A moment hierarchy for Fe₈Mn as a ring of 9

Sites 1…8 are Fe³⁺ (s = 5/2); site 9 is Mn²⁺ (s = 5/2). H = Σ J Sᵢ·Sⱼ over 9 bonds (model values, cm⁻¹):
J = 20 on 1–2, 2–3, 3–4, 4–5, 5–6, 6–7, 7–8
J = 10 on 1–9, 8–9
It has 1.0×10⁷ states and 2 site symmetries. Enclose its ground-state energy E₀.

Bounds are rounded outwards (lower ones down, upper ones up). Gaps and percentages come from the printed bounds.

Luttinger–Tisza. As a matrix, J + diag(μ) ⪰ 0 for μ = 27.6 on {1,8}, 38.5 on {2…7} and 16.7 on {9}. Then H + ½Σ μSᵢ² is a sum of squares, and E₀ ≥ −½Σ μ s(s+1) = −½(2×27.6×8.75 + 6×38.5×8.75 + 16.7×8.75) ≥ −1325.2. With s² instead, unentangled states have ⟨H⟩ ≥ −946.6.

Or split H into solvable pieces and their symmetry images, and add up the minima. S(A) sums the spins on the sites A:
  10 S₁·S(2,9) ≥ −10×(5/2)×(5 + 1) = −150; likewise S₈·S(7,9)
  10 S₂·S(1,3) ≥ −10×(5/2)×(5 + 1) = −150; likewise S₇·S(6,8)
  10 S₃·S(2,4) ≥ −10×(5/2)×(5 + 1) = −150; likewise S₆·S(5,7)
  10 S₄·S(3,5) ≥ −10×(5/2)×(5 + 1) = −150; likewise S₅·S(4,6)
Pairs in several pieces get their full J: 2×10 = 20 on 1–2, 2–3, 3–4, 4–5 (and pairs equivalent by symmetry). So E₀ ≥ −2×150 − 2×150 − 2×150 − 2×150 = −1200. Luttinger–Tisza's optimum would make 10 S₃·S(2,4) ≈ −168, below its minimum.

From above, couple spins of sizes a and b to c (a ⊗ b → c), step by step. In a coupled state Sᵢ acts as gᵢS(A) (projection theorem), with g = 1 at first. Joining A to B adds the energy K times the product S(A)·S(B), where K = Σ J gᵢgⱼ over the bonds between them:
  Align S(1,3) to 5: g = 1/2.
  Align S(7,9) to 5: g = 1/2.
  S(1,3) with S₂, 5 ⊗ 5/2 → 5/2: product (8.75 − 30 − 8.75)/2 = −15, K = 2×20×(1/2) = 20, energy −300; g scales by (30 − 15)/8.75 = 12/7 and −5/7.
  S(1,2,3) with S₅, 5/2 ⊗ 5/2 → 5: product (30 − 8.75 − 8.75)/2 = 6.25, K = 0, energy 0; g scales by 1/2 and 1/2.
  S(7,9) with S₈, 5 ⊗ 5/2 → 5/2: product (8.75 − 30 − 8.75)/2 = −15, K = 20×(1/2) + 10×(1/2) = 15, energy −225; g scales by (30 − 15)/8.75 = 12/7 and −5/7.
  S(1,2,3,5) with S₄, 5 ⊗ 5/2 → 5/2: product (8.75 − 30 − 8.75)/2 = −15, K = 20×(3/7) + 20×(1/2) = 130/7, energy −1950/7; g scales by (30 − 15)/8.75 = 12/7 and −5/7.
  S(1…5) with S(7,8,9), 5/2 ⊗ 5/2 → 5: product (30 − 8.75 − 8.75)/2 = 6.25, K = 10×(36/49)×(6/7) = 2160/343, energy 13500/343; g scales by 1/2 and 1/2.
  S(1…5,7,8,9) with S₆, 5 ⊗ 5/2 → 5/2: product (8.75 − 30 − 8.75)/2 = −15, K = 2×20×(3/7) = 120/7, energy −1800/7.
So E₀ ≤ −300 − 225 − 1950/7 + 13500/343 − 1800/7 < −1021.3, with S = 5/2.

Matrix-product states of spin 1/2 keeping 10, 30 and 100 multiplets (2 s) certify E₀ ≤ −1113.9, −1114.9 and −1114.9. From below, minimize ⟨H⟩ over moments that obey ⟨O†O⟩ ≥ 0 for O in a growing span of operators, and two commutator conditions that any ground state meets. Quadratics are Sᵢ·Sⱼ, Sᵢ×Sⱼ and the symmetric traceless tensors SᵢᵃSⱼᵇ (also with i = j). Gaps are relative to the best trial energy, −1114.9:
  the identity and the 9 spins, which is Luttinger–Tisza with the best μ (20 moments, <0.1 s): E₀ ≥ −1322.7, gap 19%
  + quadratics on the 9 bonds (122 moments, <0.1 s): E₀ ≥ −1137.0, gap 2.0%
  + quadratics on 18 pairs within distance 2 (262 moments, 0.2 s): E₀ ≥ −1134.2, gap 1.7%
  + quadratics on all 36 pairs (366 moments, 0.6 s): E₀ ≥ −1123.3, gap 0.75%
  + ⟨[H, Sᵢ·Sⱼ×Sₖ]⟩ = 0 (366 moments, 0.5 s): E₀ ≥ −1123.0, gap 0.73%
  + ⟨[O†, [H, O]]⟩ ≥ 0 (366 moments, 2 s): E₀ ≥ −1122.5, gap 0.68%
  + Sᵢ(Sⱼ·Sₖ) and Sᵢ·Sⱼ×Sₖ on connected sites (802 moments, 3 s): E₀ ≥ −1118.9, gap 0.36%
So −124.33 ≤ E₀/9 ≤ −123.87. Entanglement gains at least −946.6 + 1114.9 = 168.3 cm⁻¹, and the enclosure's width, 4, is 2.4% of that.

The quadratics gain 199.4 in reaching −1123.3. That bound falls to −1135.5 (6% of the gain lost) without Sᵢ·Sⱼ, falls to −1276.4 (77% of the gain lost) without Sᵢ×Sⱼ and barely changes without the tensors.

Uncertified mean ⟨Sᵢ·Sⱼ⟩ in the last relaxation (trial state in brackets), for 16 of the 36 pairs:
  distance 1: −7.21 (−7.35) on 2 pairs like 1–2, −6.43 (−6.13) on 2 pairs like 1–9, −7.02 (−6.85) on 2 pairs like 2–3, −7.00 (−7.19) on 2 pairs like 3–4, −7.06 (−6.86) on 4–5
  distance 2: 4.96 (4.96) on 2 pairs like 1–3, 2.90 (2.35) on 1–8
  distance 3: −3.51 (−3.89) on 2 pairs like 1–4
  distance 4: 1.97 (2.08) on 2 pairs like 1–5
The pieces' gap of 7.6% arises as the trial state's unrounded correlations give 10 S₁·S(2,9) ≈ −135 against −150, 10 S₂·S(1,3) ≈ −141.9 against −150, 10 S₃·S(2,4) ≈ −140.4 against −150 and 10 S₄·S(3,5) ≈ −140.5 against −150.

With ⟨H⟩ at most the trial energy, quadratics and commutators certify that in any ground state ⟨Sᵢ·Sⱼ⟩, averaged over the 2 pairs like 1–9, is in [−6.87, −5.45], out of [−8.75, 6.25]. Likewise S(S+1) ≤ 2.6, so the total spin is 1/2.